Two coupled potential curves

(a) A particle on the line with two internal states has H = −d²/dx² + [[V₁, C], [C, V₂]] (ħ²/2m = 1), with V₁ = x² + 4x, V₂ = x² − 2x + 2 and C = 2x. Enclose its lowest energy E₀.
(b) As in (a), with V₂ = x² − 4x + 2.
(c) As in (a), with V₂ = x² − 6x + 2.

Bounds are rounded outwards (lower ones down, upper ones up). Gaps and percentages come from the rounded numbers as printed.

(a) Each channel obeys −d²/dx² ≥ W′ − W² with a W of its own. So with Uᵢ = Vᵢ + Wᵢ′ − Wᵢ², H ≥ E if U₁ > E and (U₁ − E)(U₂ − E) ≥ C² everywhere.

Take W₁ = W₂ = x/2 + 1, and E = −19/4. Then
  U₁ − E = 3x²/4 + 3x + 17/4 = (3/4)(x + 2)² + 5/4
  U₂ − E = 3x²/4 − 3x + 25/4
  (U₁ − E)(U₂ − E) − C² = 9x⁴/16 − 41x²/8 + 6x + 425/16 = (9/16)(x² − 11/2)² + (17/16)(x + 48/17)² + 1171/1088
so E₀ ≥ −19/4 = −4.75.

Take W₁ = 7x/8 + 2 and W₂ = x/8 + 1/4, and E = −35/8. Then
  U₁ − E = 15x²/64 + x/2 + 5/4 = (1/20)(x + 5)² + 59x²/320
  U₂ − E = 63x²/64 − 33x/16 + 103/16
  (U₁ − E)(U₂ − E) − C² = 945x⁴/4096 + 9x³/1024 − 2347x²/1024 + 41x/64 + 515/64 = (945/4096)(x² + 2x/105 − 16/3)² + (121/1520)(x + 95/22)² + 3039x²/34048
so E₀ ≥ −35/8 = −4.375.

Upper bound. Put exp(−a(x − bᵢ)²/2) in channel i, with overlap exp(−a(b₁ − b₂)²/4). For a = 1, b₁ = −7/3 and b₂ = −7/3, the channels' energies are 1/2 + 1/2 − 35/9 = −26/9 and 1/2 + 1/2 + 109/9 = 118/9, and their coupling is −14/3. So E₀ ≤ 46/9 − √(8² + 196/9) = 46/9 − 2√193/3 < −4.1505.

So −4.3750 ≤ E₀ ≤ −4.1505, a gap of 22% of the height above the lower adiabatic curve's minimum (0.998). Numerically (uncertified) E₀ ≈ −4.15316. On the same scale the lower bounds −4.7500 and −4.3750 miss it by 60% and 22%, and the upper by 0.27%.

(b) Take W₁ = W₂ = x/3 + 1/3, and E = −5. Then
  U₁ − E = 8x²/9 + 34x/9 + 47/9 = (8/9)(x + 17/8)² + 29/24
  U₂ − E = 8x²/9 − 38x/9 + 65/9
  (U₁ − E)(U₂ − E) − C² = 64x⁴/81 − 32x³/81 − 80x²/9 + 424x/81 + 3055/81 = (64/81)(x² − x/4 − 49/8)² + (20/27)(x + 19/10)² + 27/5
so E₀ ≥ −5.

Take W₁ = 2x/3 + 4/3 and W₂ = 0, and E = −22/5. Then
  U₁ − E = 5x²/9 + 20x/9 + 148/45 = (5/9)(x + 2)² + 16/15
  U₂ − E = x² − 4x + 32/5
  (U₁ − E)(U₂ − E) − C² = 5x⁴/9 − 272x²/45 + 16x/15 + 4736/225 = (5/9)(x² − 28/5)² + (8/45)(x + 3)² + 152/75
so E₀ ≥ −22/5 = −4.4.

For a = 1, b₁ = −7/3 and b₂ = −7/3, the channels' energies are 1/2 + 1/2 − 35/9 = −26/9 and 1/2 + 1/2 + 151/9 = 160/9, and their coupling is −14/3. So E₀ ≤ 67/9 − √((31/3)² + 196/9) = 67/9 − √1157/3 < −3.893.

So −4.400 ≤ E₀ ≤ −3.893, a gap of 51% of the height above the lower adiabatic curve's minimum (0.999). Numerically (uncertified) E₀ ≈ −3.9045. On the same scale the lower bounds −5.000 and −4.400 miss it by 110% and 50%, and the upper by 1.2%.

(c) Take W₁ = W₂ = x/3 − 2/3, and E = −25/3. Then
  U₁ − E = 8x²/9 + 40x/9 + 74/9 = (8/9)(x + 5/2)² + 8/3
  U₂ − E = 8x²/9 − 50x/9 + 92/9
  (U₁ − E)(U₂ − E) − C² = 64x⁴/81 − 80x³/81 − 332x²/27 − 20x/81 + 6808/81 = (64/81)(x² − 5x/8 − 35/4)² + (11/9)(x − 40/11)² + 244/33
so E₀ ≥ −25/3 > −8.3334.

Take W₁ = 0 and W₂ = 5x/6 − 8/3, and E = −15/2. Then
  U₁ − E = x² + 4x + 15/2 = (x + 2)² + 7/2
  U₂ − E = 11x²/36 − 14x/9 + 29/9
  (U₁ − E)(U₂ − E) − C² = 11x⁴/36 − x³/3 − 113x²/24 + 11x/9 + 145/6 = (11/36)(x² − 6x/11 − 33/4)² + (8/33)(x − 605/192)² + 13309/13824
so E₀ ≥ −15/2 = −7.5.

For a = 1, b₁ = 13/4 and b₂ = 13/4, the channels' energies are 1/2 + 1/2 + 377/16 = 393/16 and 1/2 + 1/2 − 111/16 = −95/16, and their coupling is 13/2. So E₀ ≤ 149/16 − √((61/4)² + 169/4) = 149/16 − √4397/4 < −7.2649.

So −7.5000 ≤ E₀ ≤ −7.2649, a gap of 24% of the height above the lower adiabatic curve's minimum (1.00). Numerically (uncertified) E₀ ≈ −7.26861. On the same scale the lower bounds −8.3334 and −7.5000 miss it by 106% and 23%, and the upper by 0.37%.